20 free fermions in a polyomino of 13 squares

A · B · ·
C D E F ·
G H · I ·
J K · L M

A to M are unit squares. Spinless fermions fill the lowest 20 levels λₙ of the continuum −∇² in their union, which has hard walls. Bound each level and the total energy. Which particle numbers close a shell?

Bounds, including those on the gaps between levels, are rounded outwards (lower ones down, upper ones up). Gaps and percentages come from the printed bounds.

With area 13, the Li–Yau bound on the sum is 2π×20²/13 ≥ 193.3. Cutting the region into rectangles, and freeing each side that isn't entirely wall, lowers every level. A rectangle's levels are π² times the sum of (half-waves/length)² along x and y:

piece | size | hard on | levels/π²
AC | 1×2 | left, top | (1/2)² + (1/4)² = 5/16; (1/2)² + (3/4)² = 13/16; (1/2)² + (5/4)² = 29/16; too high: (3/2)² + (1/4)² = 37/16
B | 1×1 | left, right, top | 1 + (1/2)² = 5/4; too high: 1 + (3/2)² = 13/4
D | 1×1 | top | 0 + (1/2)² = 1/4; 1 + (1/2)² = 5/4; 0 + (3/2)² = 9/4; too high: 1 + (3/2)² = 13/4
E | 1×1 | bottom | 0 + (1/2)² = 1/4; 1 + (1/2)² = 5/4; 0 + (3/2)² = 9/4; too high: 1 + (3/2)² = 13/4
F | 1×1 | right, top | (1/2)² + (1/2)² = 1/2; too high: (1/2)² + (3/2)² = 5/2
GHJK | 2×2 | left, right, bottom | (1/2)² + (1/4)² = 5/16; (1/2)² + (3/4)² = 13/16; 1 + (1/4)² = 17/16; 1 + (3/4)² = 25/16; (1/2)² + (5/4)² = 29/16; too high: (3/2)² + (1/4)² = 37/16
I | 1×1 | left, right | 1 + 0 = 1; 1 + 1 = 2; too high: 2² + 0 = 4
LM | 2×1 | left, right, bottom | (1/2)² + (1/2)² = 1/2; 1 + (1/2)² = 5/4; too high: (1/2)² + (3/2)² = 5/2

Hard partitions raise every level:

piece | size | levels/π²
A, M | 1×1 | 1 + 1 = 2; too high: 1 + 2² = 5
BE | 1×2 | 1 + (1/2)² = 5/4; 1 + 1 = 2; 1 + (3/2)² = 13/4; too high: 2² + (1/2)² = 17/4
CDGHJK | 2×3 | (1/2)² + (1/3)² = 13/36; (1/2)² + (2/3)² = 25/36; 1 + (1/3)² = 10/9; (1/2)² + 1 = 5/4; 1 + (2/3)² = 13/9; 1 + 1 = 2; (1/2)² + (4/3)² = 73/36; (3/2)² + (1/3)² = 85/36; (3/2)² + (2/3)² = 97/36; 1 + (4/3)² = 25/9; (1/2)² + (5/3)² = 109/36; (3/2)² + 1 = 13/4; too high: 1 + (5/3)² = 34/9
FIL | 1×3 | 1 + (1/3)² = 10/9; 1 + (2/3)² = 13/9; 1 + 1 = 2; 1 + (4/3)² = 25/9; too high: 1 + (5/3)² = 34/9

Crouzeix–Raviart levels μₙ on triangles of diameter at most h give 1/λₙ ≤ 1/μₙ + (0.1893h)² (Liu). This proves λ₂₄ ≥ 32.3, which lets the Lehmann–Goerisch method turn 23 piecewise polynomial Ritz functions into lower bounds. Level by level, there are four lower bounds and two upper ones:

n | ≥ cut | ≥ enclosing 5×4 box | ≥ Liu | ≥ Lehmann | ≤ Ritz | ≤ partitioned
1 | 2.46 | 1.01 | 3.38 | 3.4072 | 3.4073 | 3.57
2 | 2.46 | 2.19 | 6.20 | 6.2760 | 6.2761 | 6.86
3 | 3.08 | 2.86 | 7.58 | 7.7464 | 7.7466 | 10.97
4 | 3.08 | 4.04 | 9.18 | 9.3398 | 9.3399 | 10.97
5 | 4.93 | 4.16 | 10.00 | 10.1519 | 10.1521 | 12.34
6 | 4.93 | 5.94 | 10.80 | 10.9624 | 10.9626 | 12.34
7 | 8.01 | 6.02 | 11.37 | 11.5288 | 11.5290 | 14.26
8 | 8.01 | 6.93 | 12.79 | 12.9684 | 12.9686 | 14.26
9 | 9.86 | 7.13 | 14.81 | 15.0294 | 15.0295 | 19.74
10 | 10.48 | 8.78 | 14.94 | 15.1660 | 15.1661 | 19.74
11 | 12.33 | 9.10 | 16.70 | 16.9757 | 16.9758 | 19.74
12 | 12.33 | 10.26 | 17.83 | 18.1644 | 18.1646 | 19.74
13 | 12.33 | 10.48 | 19.35 | 19.7392 | 19.7393 | 19.74
14 | 12.33 | 11.44 | 19.47 | 19.8264 | 19.8270 | 20.02
15 | 15.42 | 11.86 | 21.19 | 21.6623 | 21.6631 | 23.31
16 | 17.88 | 12.33 | 23.31 | 23.7892 | 23.7921 | 26.60
17 | 17.88 | 13.42 | 24.86 | 25.4658 | 25.4688 | 27.42
18 | 19.73 | 14.82 | 25.12 | 25.7492 | 25.7514 | 27.42
19 | 22.20 | 15.42 | 26.72 | 27.4673 | 27.4734 | 29.89
20 | 22.20 | 15.81 | 27.94 | 28.6833 | 28.6978 | 32.08

Below, bracketing sums the cut and partitioned columns, and the finer Liu row and the last row sum theirs. The other rows are separate runs. Rows with a polynomial degree use Lehmann–Goerisch and Ritz, on meshes that are plain or graded towards the re-entrant corners. Liu's totals are compared with the last upper bound.

method | size | total ≥ | total ≤ | gap/upper | time
bracketing | 8 and 5 pieces | 221 | 372 | 41% | –
Liu, h = 0.50 | 288 edges | 253.0 | – | 23% | 40 ms
Liu, h = 0.13 | 4896 edges | 323.5 | – | 2.0% | 0.6 s
degree 2 | 81 functions | no bound, as Ritz value 23 is 39.20 | 373.3 | – | 8 ms
degree 3 | 199 functions | 292 | 334 | 13% | 20 ms
degree 3, graded | 811 functions | 313 | 332 | 5.7% | 70 ms
degree 5, graded | 4071 functions | 330.099 | 330.132 | 0.010% | 0.4 s

With λ₂₁ ≥ 29.3313, the lower bounds' mean spacing is 1.30. The widest proved gaps follow one particle (at least 2.86, or 2.2 spacings), 15 particles (at least 2.12, or 1.6 spacings) and eight particles (at least 2.06, or 1.6 spacings). Even the narrowest, after 13 particles, is at least 0.087, so all 20 levels are simple.